The vorticity at which a superconducting ring nucleates in a uniform field

The linearized Ginzburg–Landau operator H = (−i∇ − A)² − 6r² acts on the continuum ring 1/2 < r < 1, with ψ = 0 at r = 1/2 and ∂ψ/∂r = 0 at r = 1. The field is B = 6, in the hole too, plus a line of 2/3 flux quanta at the centre, so A_φ = (2/3)/r + 3r. Which angular factor e^(imφ) has the lowest level E, and what is E?

Bounds are rounded outwards (lower ones down, upper ones up). Gaps come from the printed numbers.

The enclosed flux is Φ = 2/3 + 3r² quanta, and sector m has the potential (m − Φ)²/r² − 6r². Since 17/12 ≤ Φ ≤ 11/3, any m < 1 or m > 4 has a higher potential everywhere than the nearer of those two, and can't be lowest. Put r = 1/2 + ½x and call the radial function f(x). For f > 0 obeying the boundary conditions, a sector's lowest level lies within the range of Hf/f (Barta). When its numerator and denominator are expanded in x^j(1 − x)^(n − j), with n the larger degree, Hf/f is a weighted mean of the ratios of their coefficients. Numerical solutions suggest separating the sectors at 3.9.

m = 3: Hf = [−(144 + 288x + 144x²)f″ − (144 + 144x)f′ + (307 − 900x − 342x² + 108x³ + 27x⁴)f]/(36 + 72x + 36x²), with f′(1) = 0.
  f = x(20 − 10x + 11x² − 21x³ + 15x⁴ − 4x⁵), f′ = 20 − 20x + 33x² − 84x³ + 75x⁴ − 24x⁵,
  Hf/f = (2396 − 2782x + 32753x² − 42303x³ + 3219x⁴ + 14108x⁵ − 3501x⁶ + 2421x⁷ − 27x⁸ − 108x⁹)/(720 + 1080x + 396x² − 324x³ − 576x⁴ + 180x⁵ + 252x⁶ − 144x⁷).
The ratios are 2396/720 ≈ 3.328, 18782/7560 ≈ 2.484, 96753/34956 ≈ 2.768, 310336/93168 ≈ 3.331, 583318/156996 ≈ 3.715, 649169/172620 ≈ 3.761, 430888/123552 ≈ 3.488, 170384/55548 ≈ 3.067, 41600/14256 ≈ 2.918, 6176/1584 ≈ 3.899, all below 3.9.

m = 1: Hf = [−(144 + 288x + 144x²)f″ − (144 + 144x)f′ − (29 + 36x − 90x² − 108x³ − 27x⁴)f]/(36 + 72x + 36x²).
  f = x(2 − x), f′ = 2 − 2x,
  Hf/f = (518 + 533x + 216x² + 126x³ − 54x⁴ − 27x⁵)/(72 + 108x − 36x³).
The ratios are 518/72 ≈ 7.19, 3123/468 ≈ 6.67, 7528/1152 ≈ 6.53, 9152/1332 ≈ 6.87, 5568/720 ≈ 7.73, 1312/144 ≈ 9.11, all above 3.9.

m = 2: Hf = [−(144 + 288x + 144x²)f″ − (144 + 144x)f′ − (5 + 468x + 126x² − 108x³ − 27x⁴)f]/(36 + 72x + 36x²).
  f = x(178 − 89x + 26x² − 59x³ + 46x⁴ − 12x⁵), f′ = 178 − 178x + 78x² − 236x³ + 230x⁴ − 72x⁵,
  Hf/f = (27910 + 14197x + 90806x² − 91739x³ − 32252x⁴ + 48579x⁵ − 5850x⁶ + 4887x⁷ − 54x⁸ − 324x⁹)/(6408 + 9612x + 936x² − 3456x³ − 1656x⁴ + 756x⁵ + 792x⁶ − 432x⁷).
The ratios are 27910/6408 ≈ 4.36, 265387/67284 ≈ 3.94, 1209142/308520 ≈ 3.92, 3285859/810504 ≈ 4.05, 5635932/1342944 ≈ 4.20, 6199894/1453644 ≈ 4.27, 4348848/1027440 ≈ 4.23, 1889408/457560 ≈ 4.13, 475200/116640 ≈ 4.07, 56160/12960 ≈ 4.33, all above 3.9.

m = 4: Hf = [−(144 + 288x + 144x²)f″ − (144 + 144x)f′ + (907 − 1332x − 558x² + 108x³ + 27x⁴)f]/(36 + 72x + 36x²).
  f = x(8 − 4x + 8x² − 12x³ + 6x⁴ − x⁵), f′ = 8 − 8x + 24x² − 48x³ + 30x⁴ − 6x⁵,
  Hf/f = (2648 − 8524x + 28856x² − 25356x³ + 4650x⁴ + 3737x⁵ − 3096x⁶ + 882x⁷ + 54x⁸ − 27x⁹)/(288 + 432x + 288x² − 360x⁴ − 36x⁵ + 144x⁶ − 36x⁷).
The ratios are 2648/288 ≈ 9.19, 15308/3024 ≈ 5.06, 55992/14112 ≈ 3.97, 160396/38304 ≈ 4.19, 314794/66168 ≈ 4.76, 393575/74772 ≈ 5.26, 306280/54864 ≈ 5.58, 142808/25092 ≈ 5.69, 36224/6480 ≈ 5.59, 3824/720 ≈ 5.31, all above 3.9.

So the ground state has m = 3. Polynomials fitted to flatten Hf/f about the numerical energies, checked exactly, for it and for m = 2, which lies about 0.787 higher:
degree | E ≥ | E ≤ | m = 2 level ≥ | ≤ | E's gap/splitting | seconds
3 | 2 | 17 | 3.8 | 7.9 | 19 | 0.008
4 | 0.6 | 8.6 | 3.1 | 6.4 | 10 | 0.01
6 | 3.13 | 3.70 | 4.08 | 4.30 | 0.72 | 0.02
8 | 3.378 | 3.416 | 4.178 | 4.189 | 0.048 | 0.02
11 | 3.39654 | 3.39700 | 4.18343 | 4.18354 | 5.8e-4 | 0.04
15 | 3.39676348 | 3.39676445 | 4.18348510 | 4.18348528 | 1.2e-6 | 0.06

The candidate sectors' lowest levels are about 7.796 (m = 1), 4.1835 (m = 2), 3.3968 (m = 3) and 5.355 (m = 4).

The lowest sector as B is scaled, with the flux line fixed:
factor | m | lower | upper
0.3 | 1 | 3.0931 | 3.0932
0.55 | 2 | 3.0927 | 3.0928
0.85 | 2 | 3.5204 | 3.5205
1 | 3 | 3.3967 | 3.3968
1.1 | 3 | 3.4148 | 3.4149
So E is lower at factor 0.55 than at 0.3, although the field is stronger.